A local average in the Ising ferromagnet in a field on the hyperoctagon lattice

The infinite hyperoctagon lattice has sites A, B, C and D in each cell (x,y,z). The bonds are A–B, A–C(1,0,0), A–D(0,0,−1), B–C, B–D, C–D(0,1,0) and their translates, where a bare letter means cell 0. Each site has a spin + or −, and δᵢⱼ is 1 for equal spins and 0 otherwise, while uᵢ is 1 for + and 0 for −. The Boltzmann weight has a factor 2^δᵢⱼ for each bond and (5/3)^uᵢ for each site. Up to a shift of the energy's zero, that is H = −ΣJσᵢσⱼ − hΣσᵢ with βJ = 0.347 and βh = 0.255. Bound ⟨uᵢ⟩ on site C, averaged over the lattice's symmetries, in any periodic Gibbs state.

Bounds are rounded outwards (lower ones down, upper ones up), and the gaps between them come from the printed numbers.

Averaging over lattice symmetries keeps a state Gibbs. In a Gibbs state any finite set of free sites has Boltzmann probabilities given its boundary (the Dobrushin–Lanford–Ruelle equations), but the boundary's distribution is unknown. So any quantity's average lies between its least and greatest conditional mean, and terms that average to zero by symmetry may be added to it first. The tables give these conditional means, with one boundary state for each distinct row of means, and in each ⟨X⟩ is the wanted average.

Let site 0 = A be free, with the boundary 1 = B, 2 = C(1,0,0), 3 = D(0,0,−1). Take X = u₀ and Y = (u₁ + u₂ + u₃)/3. By symmetry ⟨X⟩ = ⟨Y⟩.
boundary | odds +:− | X | Y | X + (22/7)(X − Y) | X + (11/12)(X − Y)
+++ | 40:3 | 40/43 | 1 | 214/301 | 149/172
++− | 10:3 | 10/13 | 2/3 | 1.092 | 0.863
+−− | 5:6 | 5/11 | 1/3 | 0.835 | 0.566
−−− | 5:24 | 5/29 | 0 | 0.714 | 0.330
X + (22/7)(X − Y) is least at +++, so ⟨X⟩ ≥ 214/301. X + (11/12)(X − Y) is greatest at +++, so ⟨X⟩ ≤ 149/172.

Let sites 0 = A and 1 = B be free, with the boundary 2 = C(1,0,0), 3 = D(0,0,−1), 4 = C, 5 = D. Take X = (u₀ + u₁)/2, Y = (u₂ + u₃ + u₄ + u₅)/4, V = (δ₀₄ + δ₀₅ + δ₁₂ + δ₁₃)/4 and W = (δ₂₃ + δ₄₅)/2. By symmetry ⟨X⟩ = ⟨Y⟩ and ⟨V⟩ = ⟨W⟩.
boundary | odds ++:+−:−+:−− | X | Y | V | W | X + (44/23)(X − Y) − (22/59)(V − W) | X + (22/23)(X − Y) − (3/19)(V − W)
++++ | 400:30:30:9 | 430/469 | 1 | 430/469 | 1 | 0.78877 | 0.85043
+++− | 200:60:15:18 | 475/586 | 3/4 | 0.617 | 1/2 | 0.883 | 0.850
++−− | 200:240:15:72 | 0.6214 | 1/2 | 151/527 | 1 | 1.120 | 0.850
+−+− | 50:15:15:18 | 65/98 | 1/2 | 1/2 | 0 | 0.789 | 0.740
+−−− | 50:60:15:72 | 175/394 | 1/4 | 371/788 | 1/2 | 0.826 | 0.634
−−−− | 25:30:30:144 | 55/229 | 0 | 174/229 | 1 | 0.789 | 0.508
X + (44/23)(X − Y) − (22/59)(V − W) is least at ++++, so ⟨X⟩ ≥ 0.7887. X + (22/23)(X − Y) − (3/19)(V − W) is greatest at ++++, so ⟨X⟩ ≤ 0.8505.

Let sites 0 = A, 1 = B and 2 = C be free, with the boundary 3 = C(1,0,0), 4 = D(0,0,−1), 5 = D, 6 = A(−1,0,0), 7 = D(0,1,0). Take X = (u₀ + u₂)/2, Y = (u₁ + u₃ + u₄ + u₅ + u₆ + u₇)/6, V = u₁ and W = u₅. By symmetry ⟨X⟩ = ⟨Y⟩, ⟨X⟩ = ⟨V⟩ and ⟨X⟩ = ⟨W⟩.
boundary | X | Y | V | W | X − (44/21)(X − Y) − (81/11)(X − V) + (121/61)(X − W) | X − (20/9)(X − V) + (19/44)(X − W)
+++++ | 0.91432 | 0.98353 | 0.90116 | 1 | 0.792 | 0.848
++++− | 0.8181 | 0.8112 | 215/248 | 1 | 0.802 | 0.848
+++−− | 0.6496 | 0.6345 | 0.8070 | 1 | 1.082 | 0.848
++−++ | 0.88114 | 0.78251 | 0.69506 | 0 | 1.052 | 0.84812
++−+− | 0.7593 | 0.6033 | 215/347 | 0 | 0.910 | 0.777
++−−− | 0.584 | 0.419 | 0.511 | 0 | 0.859 | 0.674
+−++− | 0.7136 | 0.6372 | 0.8232 | 1 | 0.792 | 0.833
+−+−− | 0.5371 | 159/347 | 260/347 | 1 | 1.016 | 0.809
+−−+− | 0.6238 | 0.4230 | 0.5379 | 0 | 0.808 | 0.702
+−−−− | 0.4410885 | 217/912 | 65/152 | 0 | 0.791295 | 0.602
−−+−− | 0.3579 | 0.2762 | 0.6573 | 1 | 1.118 | 0.746
−−−−− | 0.263863 | 0.054023 | 0.324136 | 0 | 0.7914 | 0.512
X − (44/21)(X − Y) − (81/11)(X − V) + (121/61)(X − W) is least at +−−−−, so ⟨X⟩ ≥ 0.7912. X − (20/9)(X − V) + (19/44)(X − W) is greatest at ++−++, so ⟨X⟩ ≤ 0.8482.

Using every such identity gives a linear program for the boundary states' probabilities. Each row below adds one set of free sites, which replaces any that it contains. Gaps are relative to |⟨uᵢ⟩ − 1/2|, the distance from random states, which is 0.337 at the last row's midpoint.
region added | unknowns | ⟨uᵢ⟩ ≥ | ⟨uᵢ⟩ ≤ | gap | time
each single site | 4 | 0.711 | 0.866 | 46% | 0.01 s
A, B | 7 | 0.788 | 0.851 | 19% | <0.01 s
A, B, C | 20 | 0.816 | 0.844 | 8.3% | 0.02 s
A, B, C, D | 16 | 0.816 | 0.843 | 8.0% | 0.01 s
A, B, A(1,0,0), B(1,0,0), C(1,0,0) | 88 | 0.825 | 0.841 | 4.7% | 0.1 s
C(0,−1,0), A, B, C, D, A(0,0,1) | 148 | 0.8323 | 0.8398 | 2.2% | 0.2 s
A, B, C, D, C(1,0,0), D(0,1,0), A(0,0,1) | 324 | 0.8345 | 0.8392 | 1.4% | 2 s
A, B, D, A(1,0,0), B(1,0,0), C(1,0,0), A(0,0,1), B(0,0,1) | 780 | 0.8356 | 0.8389 | 0.98% | 12 s

In row 5, the range is [0.421, 0.883] from one region and its own symmetries alone, [0.816, 0.844] with identities between single sites and [0.825, 0.841] with those between pairs. With the weight 2^(δᵢⱼ) changed to w^(δᵢⱼ), row 5 gives [0.672, 0.673] at w = 5/4, [0.725, 0.728] at w = 3/2, [0.932, 0.956] at w = 3 and [0.151, 0.993] at w = 5.